Bounds on the spread of a 12a′ hole in HGeF

HGeF lies in the yz plane, with z pointing from Ge to F and H on the +y side. It has Ge–H = 1.62 Å, Ge–F = 1.77 Å and ∠HGeF = 95°. Ĥ is the Coulomb Hamiltonian of 12 electrons (30 more are frozen) in 9 orbitals: 12a′² 13a′² 14a′² 5a″² 15a′² 16a′² of Hartree–Fock (RHF) in cc-pVDZ, and the 3 virtual combinations closest to the STO-3G space. Its rounded integrals define a finite-basis problem, not the continuum one. Energies are in eV, with totals counted from E(RHF) = −2175.359 Eh. The Fock levels are 12a′ −41.29 (87% on F), 13a′ −19.43 (49% on F), 14a′ −16.74 (90% on F), 5a″ −16.32 (95% on F), 15a′ −14.79 (39% on F), 16a′ −9.78 (69% on Ge), 6a″ 2.48 (95% on Ge), 17a′ 8.12 (80% on Ge) and 18a′ 10.81 (58% on Ge). Percentages are uncertified weights of orbitals on atoms and, below, of vectors in excitations i → a of the RHF determinant (only the largest are listed).

ψ is the lowest of 1316 ¹A′ states (in Cs). An electron is suddenly removed from 12a′. Bound the probability F(t) that the ion is left less than t above ψ, from k Lanczos steps on the normalized hole state. Their diagonal and off-diagonal elements a_k and b_k are fixed by its first 2k energy moments (ψ comes from an untimed, verified diagonalization). Bounds are rounded outwards. Widths are taken from the printed bounds; other table entries, intermediate steps and diagnostics use unrounded values.

The 12a′ spin orbital has occupation 0.9991, and its hole spreads over 3080 ²A′ states with mean a₁ = 41.927, against Koopmans' 41.29. The variance, b₁² = 7.892², is 21% 12a′ 5a″ → 6a″, 19% 12a′ 15a′ → 17a′ and 16% 12a′ 15a′ → 18a′. By Cantelli, F(34) ≤ 7.892²/(7.892² + 7.927²) < 0.499 and F(58) ≥ 16.073²/(7.892² + 16.073²) ≈ 0.805.

With a₂ = 66.024 and b₂ = 15.877, the orthonormal polynomials at t = 46 are p₁ = 4.073/7.892 = 0.5161 and p₂ = (−20.024×0.5161 − 7.892)/15.877 = −1.1480. So a line at 46 can hold at most 1/(1 + 0.5161² + 1.1480²) < 0.388. It does so when the Lanczos matrix is extended to 3×3 with the diagonal element 46 − 15.877×0.5161/(−1.1480) ≈ 53.1, which gives the rounded weights 0.5801 at 37.2, 0.3870 at 46 and 0.0330 at 77.9. By the Chebyshev–Markov–Stieltjes inequalities, its weight below t, without and with that line, encloses the true one: F(46) is in [0.579, 0.968]. No gap is needed.

The chain goes on with (a, b) = (79.9, 27.5), (76.5, 39.5), …, and 32 steps take 520 ms. The table bounds F(t), and its last row the most that any cell of a fine partition of the energy axis can hold:
t | k = 1 | k = 2 | k = 4 | k = 8 | k = 16 | k = 32
34 | [0, 0.499] | [0, 0.231] | [0, 0.107] | [0, 0.061] | [0.001, 0.039] | [0.002, 0.024]
38 | [0, 0.802] | [0, 0.719] | [0, 0.677] | [0.001, 0.550] | [0.002, 0.436] | [0.007, 0.316]
40 | [0, 0.945] | [0.001, 0.938] | [0.059, 0.904] | [0.125, 0.890] | [0.213, 0.878] | [0.319, 0.870]
42 | [0, 1] | [0.163, 0.958] | [0.373, 0.925] | [0.558, 0.901] | [0.676, 0.886] | [0.775, 0.875]
44 | [0.064, 1] | [0.410, 0.964] | [0.577, 0.936] | [0.716, 0.909] | [0.786, 0.891] | [0.838, 0.878]
46 | [0.210, 1] | [0.579, 0.968] | [0.683, 0.945] | [0.779, 0.917] | [0.824, 0.897] | [0.855, 0.881]
50 | [0.511, 1] | [0.746, 0.976] | [0.783, 0.961] | [0.832, 0.936] | [0.853, 0.916] | [0.866, 0.896]
58 | [0.805, 1] | [0.857, 0.992] | [0.868, 0.987] | [0.880, 0.978] | [0.891, 0.968] | [0.910, 0.958]
any one line | ≤ 1 | ≤ 0.94 | ≤ 0.88 | ≤ 0.87 | ≤ 0.85 | ≤ 0.80

Diagonalization (uncertified) finds the main lines 0.068 at 37.11 (25% 14a′² → 17a′), 0.021 at 39.34 (13% 15a′ 16a′² → 18a′²), 0.25 at 39.48 (25% 12a′ hole) and 0.39 at 39.54 (38% 12a′ hole). The widest interval left, at t = 40, is 0.46 eV from the line at 39.54. No line has half the weight, but 32 steps do not prove it.

For each hole, the same bounds on F at a window's two ends bound the weight in it:
hole | occupation | a₁ | b₁ | k | heaviest Ritz line | window | weight in it
12a′ | 0.999 | 41.93 | 7.89 | 32 | 0.692 at 39.71 | 38 to 42 | [0.459, 0.868]
13a′ | 0.992 | 19.88 | 6.00 | 32 | 0.655 at 17.27 | 15 to 19 | [0.641, 0.773]
14a′ | 0.998 | 17.38 | 7.82 | 32 | 0.759 at 14.52 | 13 to 17 | [0.823, 0.849]
5a″ | 0.995 | 16.93 | 7.80 | 32 | 0.853 at 14.24 | 12 to 16 | [0.866, 0.869]
15a′ | 0.987 | 15.24 | 5.80 | 32 | 0.854 at 13.56 | 12 to 16 | [0.884, 0.896]
16a′ | 0.980 | 10.07 | 3.75 | 32 | 0.967 at 9.44 | 7 to 11 | [0.966, 0.968]